Si–H stretches of chlorodisilane with 4 quanta

In chlorodisilane (SMILES [SiH3][SiH2]Cl), take 2 Si–H bonds that share their Si atom, namely those of the SiH₂ group, and no other motion. With Δrᵢ a bond's extension and Morse parameters a = 1.48 Å⁻¹, let xᵢ = aᵢΔrᵢ ∈ ℝ, pᵢ = −i∂/∂xᵢ and yᵢ = 1 − exp(−xᵢ). Masses, angles and B3LYP/def2-SVP force constants, rounded, give in cm⁻¹

H = 38(p₁² + p₂²) − 0.84p₁p₂ + 32700(y₁² + y₂²) + 520y₁y₂.

With eigenvalues E₀ ≤ E₁ ≤ … counted by multiplicity, enclose the cluster E₁₀ to E₁₄, in which the bonds share 4 quanta. All claims are about this model, not about experiment.

Bounds, including derived ones and the highest Ritz value, are rounded outwards (lower ones down, upper ones up), and the fraction paid for each cross term is rounded up. Percentages come from the printed numbers.

Uncoupled, the Morse levels are 2229.439(v + ½) − 38(v + ½)². In products of those states the cluster's diagonal energies are 10369.6 for |40⟩, |04⟩; 10599.4 for |31⟩, |13⟩; 10676.0 for |22⟩. Moving one quantum gives elements such as ⟨40|H|31⟩ = −6.0 and ⟨31|H|22⟩ = −7.4; for harmonic bonds 1 and 2 with a single quantum it would be −0.42·29.33 + 260/29.33 = −3.5, where 29.33 is √(32700/38). The eigenvalues of this block are the usual local-mode estimate, and are not bounds.

To count levels, pay for each cross term out of its two squares (2|ab| ≤ a² + b²). That leaves 0.988 of the pᵢ² terms and 0.992 of the yᵢ² terms, so H is at least a sum of Morse oscillators with levels 2207.140(v + ½) − 37.544(v + ½)². It gives E₁₀ ≥ 10266, which is 103 too low. But it has just 15 states with at most 4 quanta, and the lowest of the others, |05⟩, proves E₁₅ ≥ 12097.7.

That is 1420 above the highest Ritz value in those 15 products, 10677.78, so Temple's inequality, with that Ritz vector's variance, gives E₁₄ ≥ 10675.28. For the other levels it would divide by spacings inside the cluster. Lehmann's method needs only the outer gap: if (H − λ)(H − 12097.7) is negative on a j-dimensional space, then E_(15−j) > λ. The table gives the distance between Lehmann's and Ritz's bounds before rounding (but with their floating-point margins), for three levels and for the widest in the cluster, which is also given relative to the cluster's spread of 308.

quanta in the basis | functions | E₀ | E₁₀ | E₁₄ | widest | widest/spread | time
≤ 4 | 15 | 1.4×10⁻⁵ | 1.1 | 2.5 | 2.5 | 0.81% | 30 ms
≤ 6 | 28 | 2.3×10⁻⁷ | 0.16 | 0.30 | 0.33 | 0.11% | 30 ms
≤ 8 | 45 | 1.3×10⁻⁷ | 0.0030 | 0.0040 | 0.0056 | 0.0018% | 30 ms
≤ 10 | 66 | 1.6×10⁻⁷ | 9.8×10⁻⁵ | 8.1×10⁻⁵ | 0.00011 | 3.6×10⁻⁵% | 40 ms

The best enclosures are 2210.49090 ≤ E₀ ≤ 2210.49091 and the following. The last column is the Ritz state's weight on products with all quanta in one bond, uncertified.

level | enclosure | block's eigenvalue | which is | weight
E₁₀ | [10368.9030, 10368.9032] | 10369.396 | too high | 1.00
E₁₁ | [10368.9068, 10368.9070] | 10369.400 | too high | 1.00
E₁₂ | [10597.3212, 10597.3214] | 10597.809 | too high | 0.0007
E₁₃ | [10599.3670, 10599.3672] | 10599.849 | too high | 0.0007
E₁₄ | [10676.8953, 10676.8955] | 10677.372 | too high | 2×10⁻⁶

The same calculation encloses the lower clusters. The lowest 2 levels of a cluster span [6.5647, 6.5649] with 1 quantum, [0.75263, 0.75265] with 2, [0.053470, 0.053490] with 3 and [0.00360, 0.00400] with 4. So for these Si–H bonds the span provably shrinks from 1 to 4 quanta.

Gaps and ratios use the printed bounds unless stated. Intermediate decimals and uncertified values are each rounded from full precision.